Driven Jaynes–Cummings model: sixth level of a sector

A doublet (σz = ±1, σ₊ = σ₋† = |↑⟩⟨↓|) couples to an untruncated oscillator a. In units of a's quantum,
H = a†a + 0.5σz + (aσ₊ + a†σ₋) + 1.5(σ₊ + σ₋).
Enclose the sixth-lowest eigenvalue E among the states that H connects to |0,↓⟩ (no quanta).

Bounds are rounded outwards (lower ones down, upper ones up). Gaps come from the printed numbers.

aσ₊ annihilates |0,↓⟩, and σ₊ and a†σ₋ alternately generate |0,↓⟩, |0,↑⟩, |1,↓⟩, |1,↑⟩, |2,↓⟩, …. In this chain d(n) = ⟨n|H|n⟩ and β(n) = ⟨n−1|H|n⟩², counting sites from 0.
|j,↓⟩: d(2j) = j − 0.5, β(2j) = j.
|j,↑⟩: d(2j+1) = j + 0.5, β(2j+1) = 2.25.
Thus d = −0.5, 0.5, 0.5, 1.5, 1.5, 2.5, 2.5, 3.5, … and β = 0, 2.25, 1, 2.25, 2, 2.25, 3, 2.25, ….

For any weight q > 0, a link can lower the energy by at most qψ(n)² + (β/q)ψ(n−1)², by a completed square. So H ≥ diag R, with R(n) = d(n) − q(n) − β(n+1)/q(n+1) and q(0) = 0. For the tail, q(2j) = 0.4j and q(2j+1) = 2 give
R(2j) = j − 0.5 − 0.4j − 1.125 = 0.6j − 1.625,
R(2j+1) = j + 0.5 − 2 − 2.5 = j − 4.
Beyond site 16, R(n) ≥ R(18) = 3.775 ≥ x = 1.788, so there the pivots of H − x, eliminated inwards by p(n) = d(n) − x − β(n+1)/p(n+1), are at least q(n). From q(17) = 2, rounding down:
p(16): 5.712 − 2.25/2 → 4.587
p(15): 5.712 − 8/4.587 → 3.967
p(14): 4.712 − 2.25/3.967 → 4.144
p(13): 4.712 − 7/4.144 → 3.022
p(12): 3.712 − 2.25/3.022 → 2.967
p(11): 3.712 − 6/2.967 → 1.689
p(10): 2.712 − 2.25/1.689 → 1.379
p(9): 2.712 − 5/1.379 → −0.914
p(8): 1.712 + 2.25/0.914 → 4.173
p(7): 1.712 − 4/4.173 → 0.753
p(6): 0.712 − 2.25/0.753 → −2.277
p(5): 0.712 + 3/2.277 → 2.029
p(4): −0.288 − 2.25/2.029 → −1.397
p(3): −0.288 + 2/1.397 → 1.143
p(2): −1.288 − 2.25/1.143 → −3.257
p(1): −1.288 + 1/3.257 → −0.981
p(0): −2.288 + 2.25/0.981 → 0.005
With five negative pivots, Sylvester's law of inertia allows at most five levels below x, so E ≥ 1.788.

Cutting the chain after site 16 can only raise each level (Ritz). At x = 1.79, rounding up:
p(16): 5.71 → 5.71
p(15): 5.71 − 8/5.71 → 4.309
p(14): 4.71 − 2.25/4.309 → 4.188
p(13): 4.71 − 7/4.188 → 3.039
p(12): 3.71 − 2.25/3.039 → 2.97
p(11): 3.71 − 6/2.97 → 1.69
p(10): 2.71 − 2.25/1.69 → 1.379
p(9): 2.71 − 5/1.379 → −0.915
p(8): 1.71 + 2.25/0.915 → 4.17
p(7): 1.71 − 4/4.17 → 0.751
p(6): 0.71 − 2.25/0.751 → −2.286
p(5): 0.71 + 3/2.286 → 2.023
p(4): −0.29 − 2.25/2.023 → −1.402
p(3): −0.29 + 2/1.402 → 1.137
p(2): −1.29 − 2.25/1.137 → −3.268
p(1): −1.29 + 1/3.268 → −0.984
p(0): −2.29 + 2.25/0.984 → −0.003
Six are negative, so E < 1.79.

Likewise, with more digits and enough sites to converge, for levels 1 to 7:
level | uncoupled | lower | upper
1 | −0.5 | −1.8459 | −1.8458
2 | 0.5 | −0.9978 | −0.9977
3 | 0.5 | −0.1694 | −0.1693
4 | 1.5 | 0.6147 | 0.6148
5 | 1.5 | 1.2939 | 1.2940
6 | 2.5 | 1.7892 | 1.7893
7 | 2.5 | 2.1808 | 2.1809
Levels 6 and 7 stay at least 0.391 apart.

Levels 5 to 7 have the mean spacing D ≈ 0.443. Each row is a separate certificate, whose pivots keep more digits than the worked ones.
last site kept | lower (pivots) | upper (chain cut there) | gap/D | time
5 | −1.00 (tail) | 4.05 | 11 | 3 ms
7 | 0.00 (tail) | 2.93 | 6.6 | 3 ms
10 | 1.00 (tail) | 1.93 | 2.1 | 3 ms
13 | 1.771 | 1.803 | 0.072 | 3 ms
16 | 1.78907 | 1.78933 | 5.9e-4 | 4 ms
20 | 1.789244923 | 1.789244970 | 1.1e-7 | 4 ms
(tail): set by the least R further out.

The uncertified eigenvector's largest weights are 31% on |0,↑⟩, 13% on |0,↓⟩ and 10% on |5,↓⟩, with ⟨a†a⟩ ≈ 2.10 and ⟨σz⟩ ≈ 0.178.